Entropy of the hard-core lattice gas on the CdSO₄ net

The infinite CdSO₄ net has sites A and B in each cell (x,y,z). The bonds are A–A(0,1,0), A–B, A–B(0,0,−1), B–B(1,0,0) and their translates, where a bare letter means cell 0. Each site holds n = 0 or 1 particles. The Boltzmann weight has a factor (1 − nᵢnⱼ) for each bond. Z sums these weights on a box of N sites with free boundaries. Bound p = lim (ln Z)/N, the entropy per site.

Bounds are rounded outwards (lower ones down, upper ones up), and the gaps between them come from the printed numbers.

Label sublattices by x + y mod 2, and give the states 0, 1 independent probabilities (1/2, 1/2) on A₀ and B₁; (1, 0) on A₁ and B₀, which breaks no exclusion. No state has an entropy above p, so p ≥ 0.3465.

Order the sites by z, then y, then x, then letter, and write the weight as a product of one factor W per site, which depends on that site and on a few earlier ones, its shield. Summing over the last site turns its W into a number R(shield), and so on backwards, so each site multiplies Z by between min R and max R. Moving a positive factor from some sites in one W to their translates in another leaves p unchanged, and can make R more even. Each site is numbered 0, and its shield 1, 2, … is the first k of its list.
A: A(0,−1,0), B(0,0,−1), B(−1,0,0), B(0,1,−1), B(0,2,−1), B(0,−1,0), A(1,−1,0), B(1,0,−1), B(0,3,−1), B(1,1,−1), B(1,−1,0), A(−1,0,0), B(−1,1,−1), A(2,−1,0)
B: A, B(−1,0,0), B(0,−1,0), A(1,−1,0), B(1,0,−1), B(1,−1,0), B(1,1,−1), B(0,−2,0), A(2,−1,0), B(2,0,−1), B(2,−1,0), B(2,1,−1), B(1,−2,0), B(0,1,−1)
States that break an exclusion within the shield cannot occur, and are left out.

With nothing moved, only the sites that interact with site 0 matter.
A: W = (1 − n₀n₁)(1 − n₀n₂), so R(00) = 2, R(01) = R(10) = R(11) = 1.
B: W = (1 − n₀n₁)(1 − n₀n₂), so R(00) = 2, R(01) = R(10) = R(11) = 1.
Hence 1 × 1 ≤ e^(2p) ≤ 2 × 2, and 0.000 ≤ p ≤ 0.694.

At k = 2, move factors from 1 of A to 0 of A; 2 of A to 0 of B; 1 of B to 0 of A and 2 of B to 0 of B.
A: W = (1 − n₀n₁)(1 − n₀n₂) · (7/9)^(2n₀ − n₁ − n₂), so R(00) = 1 + 49/81 = 130/81, R(01) = R(10) = 9/7, R(11) = 81/49.
B: W = (1 − n₀n₁)(1 − n₀n₂) · (7/9)^(2n₀ − n₁ − n₂), so R(00) = 1 + 49/81 = 130/81, R(01) = R(10) = 9/7, R(11) = 81/49.
Hence 9/7 × 9/7 ≤ e^(2p) ≤ 81/49 × 81/49, and 0.251 ≤ p ≤ 0.503.

At k = 3, move factors from 1 of A to 0 of A; 2 of A to 0 of B; 1 of B to 0 of A; 2 of B to 0 of B and 1,2 of B to 0,3 of A.
A: W = (1 − n₀n₁)(1 − n₀n₂) · (3/4)^(n₀ − n₁ − n₂) · (2/3)^(n₀ − n₀n₃), so R(000) = 1 + 1/2 = 3/2, R(001) = 1 + 3/4 = 7/4, R(110) = R(111) = 16/9, and otherwise R = 4/3.
B: W = (1 − n₀n₁)(1 − n₀n₂) · (3/4)^n₀ · (3/2)^(−n₀ + n₁ − n₁n₂ + n₂), and R = 1 + 1/2 = 3/2 always.
Hence 4/3 × 3/2 ≤ e^(2p) ≤ 16/9 × 3/2, and 0.346 ≤ p ≤ 0.491.

At k = 4, move factors from 1 of A to 0 of A; 2 of A to 0 of B; 1 of B to 0 of A; 2 of B to 0 of B; 1,2 of A to 0,4 of A and 1,2 of B to 0,3 of A.
A: W = (1 − n₀n₁)(1 − n₀n₂) · (13/19)^(2n₀ − n₀n₃ − n₁ − n₂) · (13/11)^(n₀n₄ − n₁n₂), so R(0000) = 1 + 0.468 = 1.468, R(0001) = 1 + 0.553 = 1.553, R(0010) = 1 + 0.684 = 1.684, R(0011) = 1 + 0.809 = 1.809, R(1100) = R(1101) = R(1110) = R(1111) = 1.807, and otherwise R = 1.462.
B: W = (1 − n₀n₁)(1 − n₀n₂) · (13/19)^(2n₀ − n₁ + n₁n₂ − n₂), so R(0000) = R(0001) = R(0010) = R(0011) = 1 + 169/361 = 530/361, and otherwise R = 19/13.
Hence, rounding outwards, 1.461 × 19/13 ≤ e^(2p) ≤ 1.809 × 530/361, and 0.379 ≤ p ≤ 0.489.

Next, arbitrary moved factors are optimized for each side separately, the lower one by a local search. The upper bound is then the Markov entropy decomposition, which replaces the entropy per site by that of a site given its shield. Gaps are relative to Δ ≈ 0.402, the midpoint of the best bounds.
k | shield states | p ≥ | p ≤ | gap/Δ | time
2 | 8 | 0.382 | 0.482 | 25% | 0.1 s
3 | 16 | 0.382 | 0.441 | 15% | 0.1 s
4 | 32 | 0.382 | 0.418 | 9.0% | 0.1 s
5 | 64 | 0.393 | 0.418 | 6.2% | 0.1 s
6 | 88 | 0.394 | 0.413 | 4.7% | 0.1 s
8 | 304 | 0.396 | 0.410 | 3.5% | 0.3 s
10 | 912 | 0.3973 | 0.4060 | 2.2% | 0.6 s
12 | 1,872 | 0.3977 | 0.4058 | 2.0% | 2 s
14 | 5,400 | 0.3983 | 0.4053 | 1.7% | 8 s

The Bethe approximation, 0.4012, is not excluded by the bounds. At k = 8, the upper bound is 0.694 with nothing moved, 0.482 with one-site factors, 0.413 with pairs and 0.410 with triples, as with all factors.

The local distribution that attains the k = 14 upper bound has, uncertified, ⟨nᵢ⟩ = 0.226, against 0.250 in the product state. With an added weight w^(nᵢ) for each site, w = 4/5 gives p ≤ 0.3571 and w = 5/4 gives p ≤ 0.4579. As p is convex in ln w, with slope ⟨nᵢ⟩, chords to p ≥ 0.3983 prove 0.184 ≤ ⟨nᵢ⟩ ≤ 0.268, averaged over sites.